Squares of differential operators for a quartic dispersion

(a) On the line, with p = −i d/dx, let H = p⁴ + px²p + (1/2)p² + 4x⁴ + (1/2)x². Enclose E₀, the infimum of ⟨H⟩.
(b) As in (a), with H = p⁴ + px²p + p² + 4x⁴ + (1/2)x².
(c) As in (a), with H = p⁴ + px²p + 6p² + 4x⁴ + (1/2)x².

Bounds are rounded outwards (lower ones down, upper ones up). Gaps and percentages come from the rounded numbers as printed.

(a) H is real, so take ψ real. Products are reduced by parts: ∫fψψ′ = −½∫f′ψ², ∫fψ′ψ″ = −½∫f′ψ′² and ∫fψψ″ = ∫(½f″ψ² − fψ′²).

The squares
  ‖ψ″ − (1/2)x²ψ + ψ‖² = ⟨p⁴ + px²p − 2p² + (1/4)x⁴ − x²⟩
  (15/4)‖x²ψ − (2/5)ψ‖² = ⟨(15/4)x⁴ − 3x² + 3/5⟩
  (5/2)‖ψ′ + (4/3)xψ‖² = ⟨(5/2)p² + (40/9)x² − 10/3⟩
  (1/18)‖xψ‖² = ⟨(1/18)x²⟩
add up to ⟨H − 41/15⟩, so E₀ ≥ 41/15 > 2.733.

Mixing xψ′ into the squares does better:
  ‖ψ″ + 2x²ψ + (67/30)xψ′ + (11/10)ψ‖² = ⟨p⁴ + (889/900)px²p − (133/30)p² + 4x⁴ − 9x² + 413/150⟩
  (11/900)‖xψ′ + (9/11)ψ‖² = ⟨(11/900)px²p − 1/550⟩
  (74/15)‖ψ′ + (205/148)xψ‖² = ⟨(74/15)p² + (8405/888)x² − 41/6⟩
  (31/888)‖xψ‖² = ⟨(31/888)x²⟩
These add up to ⟨H − 449/110⟩, so E₀ ≥ 449/110 > 4.081.

The state e^(−3x²/4) has ⟨p⁴⟩ = 27/16, ⟨px²p⟩ = 3/4, ⟨p²⟩ = 3/4, ⟨x⁴⟩ = 1/3 and ⟨x²⟩ = 1/3, so E₀ ≤ 27/16 + 3/4 + 3/8 + 4/3 + 1/6 = 69/16 < 4.313.

The state (1 + x²/2)e^(−x²) has ⟨p⁴⟩ = 105/83, ⟨px²p⟩ = 273/332, ⟨p²⟩ = 55/83, ⟨x⁴⟩ = 537/1328 and ⟨x²⟩ = 127/332, so E₀ ≤ 105/83 + 273/332 + 55/166 + 537/332 + 127/664 = 2807/664 < 4.228.

So 4.081 ≤ E₀ ≤ 4.228, a gap of 4.0% of the height above the least value of H's Weyl symbol (3.68). Numerically (uncertified) E₀ ≈ 4.1770. On the same scale the lower bounds 2.733 and 4.081 miss it by 39% and 2.6%, and the upper bounds 4.313 and 4.228 by 3.7% and 1.4%.

(b) The squares
  ‖ψ″ − (1/2)x²ψ + ψ‖² = ⟨p⁴ + px²p − 2p² + (1/4)x⁴ − x²⟩
  (15/4)‖x²ψ − (2/5)ψ‖² = ⟨(15/4)x⁴ − 3x² + 3/5⟩
  3‖ψ′ + (11/9)xψ‖² = ⟨3p² + (121/27)x² − 11/3⟩
  (1/54)‖xψ‖² = ⟨(1/54)x²⟩
add up to ⟨H − 46/15⟩, so E₀ ≥ 46/15 > 3.06.

The state e^(−3x²/4) has ⟨p⁴⟩ = 27/16, ⟨px²p⟩ = 3/4, ⟨p²⟩ = 3/4, ⟨x⁴⟩ = 1/3 and ⟨x²⟩ = 1/3, so E₀ ≤ 27/16 + 3/4 + 3/4 + 4/3 + 1/6 = 75/16 < 4.69.

The state (1 + x²/2)e^(−x²) has ⟨p⁴⟩ = 105/83, ⟨px²p⟩ = 273/332, ⟨p²⟩ = 55/83, ⟨x⁴⟩ = 537/1328 and ⟨x²⟩ = 127/332, so E₀ ≤ 105/83 + 273/332 + 55/83 + 537/332 + 127/664 = 3027/664 < 4.56.

So 3.06 ≤ E₀ ≤ 4.56, a gap of 37% of the height above the least value of H's Weyl symbol (4.02). Numerically (uncertified) E₀ ≈ 4.522. On the same scale the lower bound misses it by 36%, and the upper bounds 4.69 and 4.56 by 4.2% and 0.95%.

(c) The squares
  ‖ψ″ − (1/2)x²ψ + (3/4)ψ‖² = ⟨p⁴ + px²p − (3/2)p² + (1/4)x⁴ − (3/4)x² − 7/16⟩
  (15/4)‖x²ψ − (17/30)ψ‖² = ⟨(15/4)x⁴ − (17/4)x² + 289/240⟩
  (15/2)‖ψ′ + (5/6)xψ‖² = ⟨(15/2)p² + (125/24)x² − 25/4⟩
  (7/24)‖xψ‖² = ⟨(7/24)x²⟩
add up to ⟨H − 329/60⟩, so E₀ ≥ 329/60 > 5.483.

The state e^(−x²/2) has ⟨p⁴⟩ = 3/4, ⟨px²p⟩ = 3/4, ⟨p²⟩ = 1/2, ⟨x⁴⟩ = 3/4 and ⟨x²⟩ = 1/2, so E₀ ≤ 3/4 + 3/4 + 3 + 3 + 1/4 = 31/4 = 7.75.

The state (1 + x²/3)e^(−5x²/6) has ⟨p⁴⟩ = 1475/1476, ⟨px²p⟩ = 131/164, ⟨p²⟩ = 145/246, ⟨x⁴⟩ = 423/820 and ⟨x²⟩ = 35/82, so E₀ ≤ 1475/1476 + 131/164 + 145/41 + 423/205 + 35/164 = 56173/7380 < 7.612.

So 5.483 ≤ E₀ ≤ 7.612, a gap of 30% of the height above the least value of H's Weyl symbol (7.05). Numerically (uncertified) E₀ ≈ 7.5518. On the same scale the lower bound misses it by 29%, and the upper bounds 7.750 and 7.612 by 2.8% and 0.85%.